Second-order bounds on the inverse-distance sum at B in BO₂

BO₂ is linear, in the order O–B–O along z. It has O–B = 1.26 Å. Ĥ is the Coulomb Hamiltonian of 11 electrons (10 more are frozen) in 9 orbitals: 4σg² 3σu² 1πu⁴ 1πg³ of Hartree–Fock (ROHF) in cc-pVDZ, and the lowest 3 of the 4 virtual combinations closest to the STO-3G space. Its rounded integrals define a finite-basis problem, not the continuum one. Energies are in Eh, with totals counted from E(ROHF) = −174.408 Eh. The spin-averaged Fock levels are 4σg −0.703 (86% on O), 3σu −0.681 (91% on O), 1πu −0.628/−0.547, 1πg −0.547/−0.329, 2πu 0.316/0.335 and 5σg 0.421 (67% on B). Percentages are uncertified weights of orbitals on sets of like atoms and, below, of vectors in excitations i → a of the ROHF determinant (only the largest are listed).

ψ is the lowest of 756 ²B₃g states (in D₂h), and A is the inverse-distance sum at B, Σ1/r over the active electrons, with r measured from the B nucleus (in a₀⁻¹). Operators are projected on these states. Enclose ⟨A⟩ in ψ with a width quadratic in the error of the trial states φ: configuration interaction truncated by excitation rank. A sharp floor under the second level may be used. Bounds are rounded outwards. Widths are taken from the printed bounds; other table entries, intermediate steps and diagnostics use unrounded values.

As exceptions, shares of the width and ratios quoted in the text come from the printed numbers. The bound s on the sine of φ's angle to ψ is rounded up.

The one-electron matrix of A has the rounded eigenvalues 0.391, 0.392, 0.399, 0.4, 0.402, 0.466, 0.741, 0.752, 0.755. Filling the unrounded ones from either end with 6 up spins and 5 down spins gives A₋ = 4.43 ≤ A ≤ A₊ = 6.64. The second ²B₃g level (95% 1πu → 2πu), rounded down, is β = 0.282. A verified Cholesky factorization of Ĥ − β plus a rank-one term proves that only ψ lies below it (this step needs the whole matrix, and is not timed below). Let E and a be the means in φ, r = (Ĥ − E)φ, σ = ‖r‖ and f = (A − a)φ. By Temple and Eckart, the sine of φ's angle to ψ is at most s = σ/√(σ² + (β − E)²).

For x ⊥ φ, subtracting [Ĥ, |x⟩⟨φ| − |φ⟩⟨x|] from A leaves ⟨A⟩ unchanged since ψ is an eigenstate (the hypervirial theorem). In φ, the mean becomes a′ = a − 2⟨r, x⟩ and the spread ρ = ‖f − Kx‖, where K is Ĥ − E projected off φ. Splitting ψ along and across φ then puts ⟨A⟩ between a′ ∓ 2sρ + s²(A∓ − a′ ∓ 2σ‖x‖), and solving Kx ≈ f removes the term linear in s.

CISDTQ5 has E = −0.1143 and σ = 0.004598, so s = 0.004598/√(0.004598² + 0.3963²) ≈ 0.0117. It has a = 5.037595, ‖f‖ = 0.3119 and ⟨r, f⟩ = 3.69×10⁻⁶. On f, K has mean 0.84239 and root mean square 0.85363, so the best multiple is x = (0.84239/0.85363²) f = 1.16 f, with ρ = 0.3119×√(1 − (0.84239/0.85363)²) ≈ 0.0504. With x minimizing ρ among m vectors f, Kf, …:
m | ms | ρ | ‖x‖ | a′ | 2sρ | lower | upper
0 | – | 0.312 | 0 | 5.037595 | 0.00724 | 5.030 | 5.046
1 | 2 | 0.0504 | 0.361 | 5.037587 | 0.00117 | 5.0363 | 5.0390
2 | 3 | 0.0170 | 0.375 | 5.037615 | 0.000394 | 5.0371 | 5.0383
4 | 5 | 0.00661 | 0.378 | 5.037599 | 0.000153 | 5.03736 | 5.03797
8 | 7 | 0.000836 | 0.378 | 5.037602 | 1.94×10⁻⁵ | 5.03750 | 5.03784
16 | 10 | 1.30×10⁻⁵ | 0.378 | 5.037602 | 3.01×10⁻⁷ | 5.03751 | 5.03782

At m = 8 the bounds are 5.037602 − 1.94×10⁻⁵ − 0.000135×(0.608 + 0.0035) and 5.037602 + 1.94×10⁻⁵ + 0.000135×(1.602 + 0.0035). The two terms in ρ are then 11% of the width, against 90% at m = 0. The last x is 54% 1πu → 2πu and 32% 4σg → 5σg, and its largest contributions to a′ − a are 5.4×10⁻⁶ (4σg² 1πu⁴ → 2πu⁴ 5σg²) and 8.4×10⁻⁷ (3σu² 1πu³ → 2πu³ 5σg²).

Diagonalization gives 5.0376034, from which these errors are counted. Each row uses the first m within 15% of its best width (before clipping to A's range), and the last column divides its width by 0.0548, the distance from ROHF's 4.9828 to the uncertified true 5.0376 (A₋ or A₊ marks a bound no better than that):
φ | dimension | σ | s | error of a | of the last a′ | width at m = 0 | m used | lower | upper | relative width
ROHF | 1 | 0.380 | 0.803 | −0.055 | 0.0014 | 2.2 | 2 | A₋ | 6.5 | 38
CIS | 7 | 0.324 | 0.714 | −0.036 | −0.0061 | 2.0 | 2 | A₋ | 6.1 | 30
CISD | 54 | 0.143 | 0.347 | 0.0017 | −0.0016 | 0.72 | 4 | 4.94 | 5.26 | 5.8
CISDT | 224 | 0.0665 | 0.167 | −0.0029 | −0.00030 | 0.28 | 4 | 5.015 | 5.087 | 1.3
CISDTQ | 503 | 0.0247 | 0.0622 | −8.5×10⁻⁵ | −3.5×10⁻⁵ | 0.087 | 8 | 5.0350 | 5.0440 | 0.16
CISDTQ5 | 695 | 0.00460 | 0.0117 | −8.1×10⁻⁶ | −1.2×10⁻⁶ | 0.016 | 8 | 5.03750 | 5.03784 | 0.0062
CISDTQ56 | 752 | 0.000370 | 0.000933 | −2.5×10⁻⁸ | <10⁻⁸ | 0.0012 | 16 | 5.0376028 | 5.0376049 | 3.8×10⁻⁵

From CIS to CISDTQ56, s falls 770-fold, the plain width 1700-fold and the corrected one 800000-fold. The ROHF value, 4.98280223, is first excluded by CISDT, and CISDTQ56 proves that correlation in this space raises ⟨A⟩ by 0.0548005 to 0.0548027 a₀⁻¹. Of the uncertified shift, 0.0548, changes of occupation (chiefly 4σg −0.011, 3σu −0.013, 1πu −0.111, 2πu +0.116 and 5σg +0.022) supply 0.0279. The other 0.0269 is off-diagonal, A_pq times the density matrix, with its largest terms from 1πu–2πu (2×0.134×0.0720 ≈ 0.019), 4σg–5σg (2×0.159×0.0347 ≈ 0.011) and 1πu–2πu (2×0.148×(−0.0114) ≈ −0.0034).

Changing O–B from 1.26 Å, with new orbitals, CISDTQ56 gives:
O–B | ROHF | range | s | m | ρ | a′ | lower | upper
1.10 Å | 5.464 | [4.95, 6.81] | 0.00034 | 16 | 2.3×10⁻⁶ | 5.4981068 | 5.4981067 | 5.4981070
1.50 Å | 4.475 | [3.84, 6.44] | 0.0033 | 16 | 6.9×10⁻⁵ | 4.562302 | 4.562294 | 4.562323
1.70 Å | 4.18 | [3.46, 6.3] | 0.0071 | 16 | 0.00021 | 4.28303 | 4.28298 | 4.28314
2.00 Å | 3.885 | [3.02, 6.13] | 0.015 | 16 | 0.00069 | 3.97972 | 3.97950 | 3.98017

So ⟨A⟩ falls at each step from 1.10 Å to 2.00 Å.